A Delsarte–Yudin test of the harmonic frame {0, 1, 3, 10, 19, 27} modulo 30 as a ground state of 1/(r² + 2) on ℂP⁵

N = 30 pure states of a system with 6 levels act as classical particles. Unit vectors x and y have the distance r = √(1 − |⟨x,y⟩|²). The energy E sums 1/(r² + 2) over all 435 pairs, and E₀ is its minimum. The candidate is the states with amplitudes ω^(ja)/√6, where ω = exp(2πi/30), a runs over 0, 1, 3, 10, 19, 27, and j = 0, …, 29.

Bounds are rounded outwards (lower ones down, upper ones up). Unlike other decimals, differences from a bound (also as percentages) use its printed value.

Among the a, the differences 1, 2, …, 15 modulo 30 occur 1, 1, 2, 1, 0, 1, 1, 1, 2, 1, 1, 1, 1, 1, 0 times. So |Σ ω^(ja)|² = 6, 4, 9, 4, 1, 1, 6, 4, 9, 9, 6, 1, 6, 4, 4 for j = 1, …, 15, and dividing by 36 gives the squared overlaps.

With t = |⟨x,y⟩|², a pair has f(t) = 1/(3 − t). The zonal polynomials of ℂP⁵ are P₁ = (6t − 1)/5, P₂ = (28t² − 14t + 1)/15, P₃ = (120t³ − 108t² + 24t − 1)/35, … Decimals are calculated from unrounded values, and then rounded.
t | partners n | f | P₁ | P₂ | P₃
1/36 | 6 | 36/107 | −1/6 | 41/972 | −23/1944
1/9 | 9 | 9/26 | −1/15 | −17/1215 | 121/8505
1/6 | 8 | 6/17 | 0 | −1/27 | 1/63
1/4 | 6 | 4/11 | 1/10 | −1/20 | 1/280
So E/N = ½ Σ n f = 5274873/1040468. The candidate's structure factors S_k = 1 + Σ n P_k are S₁ = 0, S₂ = 43/81, S₃ = 1367/1134, so it's a 1-design. Any configuration's S_k are sums of squares, and for h = Σ c_k P_k,
2E/N = 30c₀ − h(1) + Σ n (f − h) + Σ_(k≥1) c_k S_k.
A bound needs h ≤ f and c₁, c₂, … ≥ 0.

Interpolating f at its own 1/36, 1/36, 1/9, 1/9, 1/6, 1/6, 1/4, 1/4 gives Newton coefficients 36/107, 1296/11449, 5832/148837, 26244/1934881, 0.004787162, 0.001689586, 0.0006143951, 0.0002234164, and h = 0.3538753 + 0.1111623 P₁ + 0.02766998 P₂ + 0.005910776 P₃ + 0.00112745 P₄ + 0.0001922612 P₅ + (2.701568×10⁻⁵) P₆ + (2.316724×10⁻⁶) P₇. It proves E₀/N ≥ 5.05814, and misses the candidate by (c₂S₂ + c₃S₃ + c₄S₄ + c₅S₅ + c₆S₆ + c₇S₇)/2 ≈ 0.0116.

With S₁ = 0 the 29 partners have the mean t = 4/29, so Jensen's inequality suggests a tangent there. At t = 4/29, f = 29/83 and f′ = 841/6889, so the tangent is h = 14587/41334 + (4205/41334) P₁. The slack f − h = (841/6889)(t − 4/29)²/(3 − t) is nonnegative on [0, 1). Hence E₀/N ≥ (30c₀ − h(1))/2 = (30 × 14587/41334 − 3132/6889)/2, and
5.06626 ≤ E₀/N ≤ 5.06972.

These bounds differ by 0.00346, which is 5.6% of the 0.0615 saved over random positions. Of the slack, 43.4% comes from t = 1/36, 4.0% from t = 1/9, 4.1% from t = 1/6 and 48.5% from t = 1/4. The candidate is not a ground state: numerical descent reaches a verified E/N ≤ 5.06637, which is below the candidate's E/N by 0.00334, or 97% of the gap. So 5.06626 ≤ E₀/N ≤ 5.06637.